An electron in a layer with image forces and a magnetic field: Temple and Lehmann bounds

In effective atomic units, H = −½ d²/dz² + 0.25/z + 0.03125(z − 1.5)² acts in the 1D continuum region 0 < z < 6, with ψ = 0 on both walls. The 1/z term is the repulsion from an image charge. A magnetic field B = 0.25 lies in the plane of the walls, and the momentum along them centres its parabola at z = 1.5. Enclose E, the lowest level.

Bounds, including intermediate ones, are rounded outwards (lower ones down, upper ones up). Gaps and percentages come from the printed numbers.

If E < ρ ≤ E₂, the second level, then (H − E)(H − ρ) ≥ 0. That gives Temple's E ≥ ⟨H⟩ − variance/(ρ − ⟨H⟩) whenever ⟨H⟩ < ρ. Since 0.25/z + 9/128 − 0.09375z + 0.03125z² ≥ 0.128, and the second level without it is at least 0.5483, E₂ ≥ 0.6763. Rounding down, take ρ = 0.67.

Put z = 6x and write ψ = f(x). On 0 < x < 1,
  Hf = [−16x f″ + (48 + 81x − 648x² + 1296x³)f]/(1152x).
The measure is dx, and f needs f(0) = 0 and f(1) = 0. The first three basis functions are
  f₁ = x − x²,  Hf₁ = 5/72 + (11/384)x − (81/128)x² + (27/16)x³ − (9/8)x⁴
  f₂ = x² − x³,  Hf₂ = −1/36 + (1/8)x + (11/384)x² − (81/128)x³ + (27/16)x⁴ − (9/8)x⁵
  f₃ = x³ − x⁴,  Hf₃ = −(1/12)x + (5/24)x² + (11/384)x³ − (81/128)x⁴ + (27/16)x⁵ − (9/8)x⁶
i, j | ⟨fᵢ, fⱼ⟩ | ⟨fᵢ, Hfⱼ⟩ | ⟨Hfᵢ, Hfⱼ⟩
1, 1 | 1/30 | 2851/241920 | 93329/18579456
1, 2 | 1/60 | 3007/483840 | 172447/61931520
2, 2 | 1/105 | 131/30240 | 1436399/510935040
1, 3 | 1/105 | 13/3360 | 1137727/510935040
2, 3 | 1/168 | 111/35840 | ≈0.00245563042
3, 3 | 1/252 | 4307/1774080 | 4242325/1771241472

Alone, f₁ has ⟨H⟩ = 2851/8064 ≈ 0.3535 and variance 0.02570. Subtracting 0.02570/0.3165 ≈ 0.0812 gives E ≥ 0.2723.
The 2×2 secular equation 3096576ε² − 3860736ε + 969781 = 0 has roots 0.34874 and 0.89805 (rounded up), so E ≤ 0.34874. Lehmann's vector, which maximizes the Temple bound, is near
  f = 8f₁ + f₂ = 8x − 7x² − x³,
  Hf = 19/36 + (17/48)x − (1933/384)x² + (1647/128)x³ − (117/16)x⁴ − (9/8)x⁵,
with ⟨H⟩ = 12973/36432 ≈ 0.35609 and variance 0.02628. Subtracting 0.02628/0.3139 ≈ 0.08372 gives E ≥ 0.2723.
The 3×3 secular equation ε³ − 3.034485ε² + 2.524254ε − 0.5447406 ≈ 0 has roots 0.33752, 0.89636 and 1.8007 (rounded up), so E ≤ 0.33752. Lehmann's vector is near
  f = f₁ + 3f₂ − 3f₃ = x + 2x² − 6x³ + 3x⁴,
  Hf = −1/72 + (251/384)x − (75/64)x² − (19/64)x³ + (747/128)x⁴ − (135/16)x⁵ + (27/8)x⁶,
with ⟨H⟩ = 82361/240768 ≈ 0.34208 and variance 0.004851. Subtracting 0.004851/0.3279 ≈ 0.01479 gives E ≥ 0.3272.

More polynomials close the gap, which is given relative to Δ = E₂ − E ≈ 0.489:
functions | Ritz upper | Temple with Ritz's vector | Lehmann lower | gap/Δ | seconds
1 | 0.354 | 0.272 | 0.272 | 0.17 | 0.002
2 | 0.349 | 0.258 | 0.272 | 0.16 | 0.002
3 | 0.3376 | 0.3154 | 0.3275 | 0.021 | 0.004
4 | 0.3361 | 0.3286 | 0.3327 | 0.0070 | 0.005
6 | 0.335805 | 0.335706 | 0.335765 | 8.2e-5 | 0.008
8 | 0.33580283 | 0.33580209 | 0.33580257 | 5.3e-7 | 0.01
11 | 0.33580282189 | 0.33580281990 | 0.33580282131 | 1.2e-9 | 0.02

The lower bound that each floor gives, with three functions (the last is min Hψ/ψ for a polynomial with one node):
floor | ρ | Lehmann
potential's minimum | 0.6763 | 0.32779
local energy | 0.824 | 0.33276
At ρ = 0.67, raising the lower bound from 0.3275 to 0.33580282131 closes 82% of the 3-function gap.

The lowest level of H + gz is concave in g, with slope ⟨z⟩. Local-energy bounds put it above 0.3385886 at g = 0.001, above 0.3330129 at g = −0.001 and below 0.3358029 at g = 0. The two chords give 2.7857 ≤ ⟨z⟩ ≤ 2.7900.